Density-matrix conditions for a hexagonal antiprism in the Hubbard model

The 12 sites have one orbital each, and the 24 bonds are 1–2–…–12, 1–3, 1–11, 1–12, 2–4, 2–12, 3–5, 4–6, 5–7, 6–8, 7–9, 8–10, 9–11 and 10–12. The Hamiltonian is H = −t Σ hᵢⱼ + U Σ nᵢ↑nᵢ↓, where hᵢⱼ = Σσ (c†ᵢσ cⱼσ + h.c.) hops along a bond. Here t = 1 and U = 12, so energies are in units of t.

We bound E₀, the lowest energy of this finite lattice model with 11 electrons and any spin, by minimizing ⟨H⟩ under conditions that every two-electron density matrix obeys. The dual solutions are verified in interval arithmetic.

Bounds are rounded outwards (lower ones down, upper ones up). Gaps, gains and their percentages come from the printed numbers.

The one-electron levels are −4, −2.732 (twice), 0 (three times), 0.732 (twice) and 2 (four times), so 11 free electrons leave an open shell, with five in the three orbitals at 0. The best determinant found, with Sᶻ = 3/2, gives E₀ ≤ −4.890 and a Lanczos vector of spin 1/2 over 731,808 determinants gives E₀ ≤ −6.637, a correlation energy of 1.747.

Averaged over spin rotations and the 24 permutations of the sites that preserve H, the one- and two-electron density matrices have 287 distinct entries, which fix ⟨H⟩ and are tied by ⟨Σnᵢ⟩ = 11 and ⟨c†c(Σnᵢ − 11)⟩ = 0. Condition D asks for ⟨A†A⟩ ≥ 0 for every combination A of products cc, which gives blocks of 78 singlet and 66 triplet pairs. Alone, it lets all 55 electron pairs take the ground state of two electrons with the one-body terms divided by 10. That energy is at least −0.7512 for a singlet and −0.6733 for a triplet, so E₀ ≥ 55×(−0.7512) = −41.3160. This puts 9.65 electrons in one orbital.

Q does the same for c†c†, and G for c†c less a constant, with 144 charge and 144 spin operators. T1 and T2 ask for ⟨A†A + AA†⟩ ≥ 0 with A made of ccc or of c†cc, in which three-electron terms cancel. Here their terms lie on at most two sites or on one of the 48 connected triples. Symmetry splits the blocks further.

conditions | largest block | seconds | E₀ ≥ | gap/correlation energy
DQ | 24 | 0.4 | −13.953 | 419%
DG | 36 | 1.1 | −10.047 | 195%
DQG | 36 | 1.2 | −9.869 | 185%
DQG + T1 | 57 | 1.8 | −9.046 | 138%
DQG + T2 terms within a bond | 39 | 1.4 | −9.570 | 168%
DQG + T2 terms on any two sites | 102 | 2.6 | −8.859 | 127%
DQG + T1 + T2 | 174 | 9.6 | −8.355 | 98%
DQG at Sᶻ = ½, without the spin average | 72 | 12 | −9.755 | 178%

The optima found violate the missing conditions by these lowest eigenvalues, for A with a unit vector of coefficients over distinct products of spin orbitals.

optimum | Q (singlet, triplet) | G (charge, spin) | T1 (spin ½, 3/2) | T2 (spin ½, 3/2)
D | −4.1, −4.1 | −9.2, −43 | −3.5, −2.5 | −17, −16
DQ | imposed | −0.64, −0.99 | −0.15, −0.097 | −0.96, −1.0
DG | −0.19, −0.010 | imposed | −0.078, −0.043 | −0.12, −0.095
DQG | imposed | imposed | −0.088, −0.037 | −0.13, −0.082
DQG + T1 | imposed | imposed | imposed | −0.057, −0.067

A most violated T2 operator at the DQG optimum has 1%, 74% and 25% of its weight on one, two and three sites. Of the 1.514 that T1 and T2 gain together, T1 alone brings 54% and T2 within bonds 20%. Taking one block out of DQG lowers its unrounded bound by 1.571 for D's singlets, 0.620 for G's spin block, 0.175 for Q's singlets, 0.152 for G's charge block and 0.003 for D's triplets, and by under 0.001 for Q's triplets. Some of the uncertified optimal moments compare with the symmetry-averaged trial state's as follows.

moment | DQ | DQG | all five | trial state
⟨n₁↑n₁↓⟩ | 0.007 | 0.014 | 0.021 | 0.021
⟨h₁₂⟩ | 0.741 | 0.481 | 0.439 | 0.403
⟨h₁₃⟩ | 0.508 | 0.505 | 0.510 | 0.406
⟨S₁·S₂⟩ | −0.587 | −0.152 | −0.154 | −0.174
⟨S₁·S₃⟩ | −0.261 | −0.180 | −0.223 | −0.188
natural occupation 5 | 1.484 | 1.104 | 1.010 | 1.022
natural occupation 6 | 1.262 | 1.104 | 1.010 | 1.010
natural occupation 7 | 0.281 | 0.674 | 0.759 | 0.828

As U varies, the first three rungs give these lower bounds.

U | best determinant | trial spin | E₀ ≤ | DQ | DG | DQG | last gap/correlation energy
−4 | −29.717 | 1/2 | −31.556 | −221.216 | −33.480 | −33.350 | 98%
1 | −16.437 | 1/2 | −16.588 | −17.303 | −16.809 | −16.736 | 98%
2 | −13.968 | 1/2 | −14.559 | −16.412 | −15.190 | −15.073 | 87%
4 | −9.819 | 1/2 | −11.381 | −15.385 | −13.023 | −12.888 | 96%
8 | −6.302 | 1/2 | −8.047 | −14.419 | −10.932 | −10.802 | 158%
16 | −4.166 | 1/2 | −5.839 | −13.677 | −9.598 | −9.362 | 211%